Two qubits with XX coupling, and one mode with anisotropic coupling

With Pauli matrices X, Y, Z and an untruncated oscillator a, in units of a's quantum,
H = 0.5(Z₁ + Z₂) + 0.5X₁X₂ + a†a + [(0.4X₁ + 0.2iY₁ + 0.2X₂ + 0.1iY₂)a† + h.c.].
Bound the ground energy E from below, by sums of squares and by constraints on the ground state's moments.

Bounds are rounded outwards (lower ones down, upper ones up). Gaps and percentages come from the printed numbers.

H is real and commutes with Z₁Z₂(−1)^(a†a). A Ritz state with up to 6 quanta gives E ≤ −1.27339962, which is S ≈ 0.155 below the uncoupled level at −1.118. Dropping the square A†A with A = 0.4X₁ + 0.2iY₁ + 0.2X₂ + 0.1iY₂ + a leaves −0.25 + 0.66Z₁ + 0.54Z₂ + 0.34X₁X₂ − 0.04Y₁Y₂, so E ≥ −1.5088, a gap of 1.5 S.

Any other squares A†A may be dropped too, if what remains acts on the qubits alone. Letting A combine a, a† and qubit operators of the same symmetry gives −1.2786, closing 98% of that gap. Further terms in A, the best pair first, with the runners-up in brackets:
Z₁a and Z₁a†: −1.27351, 99.95% closed (in their place, the pair with X₁X₂a would reach about −1.27380 and that with Z₁Z₂a −1.27385).

Pruned and rounded, such a certificate is H = R + Σ Qᵢⱼvᵢ†vⱼ, with Q positive semidefinite and given by its lower triangle:
v = (X₁, iY₁, X₂, iY₂, iZ₁Y₂, a, a†),
Q = [0.45; −0.249, 0.184; 0.286, −0.174, 0.189; −0.26, 0.168, −0.174, 0.164; −0.132, 0.074, −0.084, 0.077, 0.04; 0.21, 0.074, 0.072, −0.021, −0.056, 0.909; 0.19, −0.126, 0.128, −0.121, −0.056, 0, 0.091].
Expanding reproduces H's terms with oscillators, here up to adjoints:
X₁a: 0.21 + 0.19 = 0.4
iY₁a: −0.074 − 0.126 = −0.2
X₂a: 0.072 + 0.128 = 0.2
iY₂a: 0.021 − 0.121 = −0.1
a†a: 0.909 + 0.091 = 1
iZ₁Y₂a: 0.056 − 0.056 = 0
What remains is R = −1.118 − 0.152(Z₁ − Z₂) − 0.072(X₁X₂ + Y₁Y₂) − 0.168Z₁Z₂, whose lowest eigenvalue gives E ≥ −1.287. This short version closes 94% of the first gap.

Allowing every A that is linear in the oscillator is the same as minimizing ⟨H⟩ over moments of degree 2 with all ⟨A†A⟩ ≥ 0, and gives −1.27339964. An eigenstate also has ⟨[H, O]⟩ = 0.
A ground state has ⟨O†[H, O]⟩ ≥ 0 as well, since O cannot lower its energy. One case limits the fourth moment:
O = a²: ⟨0.8X₁a†²a + 0.4iY₁a†²a + 0.4X₂a†²a + 0.2iY₂a†²a + 2a†²a²⟩ ≤ 0.

In the table O runs over the products whose commutator fits the degree, and ⟨Oᵢ†[H, Oⱼ]⟩ is a positive matrix. A row keeps the bound from a subset of its constraints if that came out higher.
constraints | moments | lower bound | gap/S | time
degree 2: squares | 27 | −1.27339964 | 1.3e-7 | 10 ms
and [H, O] | 27 | −1.27339963* | 6.5e-8 | 10 ms
and O†[H, O] | 27 | −1.27339963 | 6.5e-8 | 30 ms
degree 4: squares alone | 65 | −1.27339964 | 1.3e-7 | 20 ms
and O†[H, O] for O = a² | 65 | −1.27339963 | 6.5e-8 | 30 ms
and [H, O] | 65 | −1.27339963 | 6.5e-8 | 30 ms
and O†[H, O] | 65 | −1.27339963* | 6.5e-8 | 80 ms
*Proved, but the solver was too inaccurate to tell whether these constraints give more.
Squares of degree 4 alone gain nothing, as their quartic terms cannot cancel. The solver's residuals are bounded with the ground state's ‖aᵏψ‖ ≤ 0.9ᵏ, which follows from taking those powers for O. Maximizing ⟨H⟩ under the last row's constraints gives E ≤ −1.2733996 with no trial state.

With ⟨H⟩ held below the Ritz bound, the sixth row encloses these moments of the equal mixture of ground states:
moment | first row's optimum (uncertified) | proved
⟨Z₁⟩ | −0.812 | [−0.8118, −0.8117]
⟨Z₂⟩ | −0.914 | [−0.9137, −0.9136]
⟨X₁X₂⟩ | −0.328 | [−0.3282, −0.3281]
⟨X₁a⟩ | −0.226 | [−0.2259, −0.2258]
⟨iY₁a⟩ | 0.231 | [0.2311, 0.2312]
⟨X₂a⟩ | −0.038 | [−0.0379, −0.0378]
⟨iY₂a⟩ | 0.121 | [0.1212, 0.1213]
⟨a²⟩ | 0.040 | [0.0395, 0.0396]
⟨a†a⟩ | 0.066 | [0.0658, 0.0659]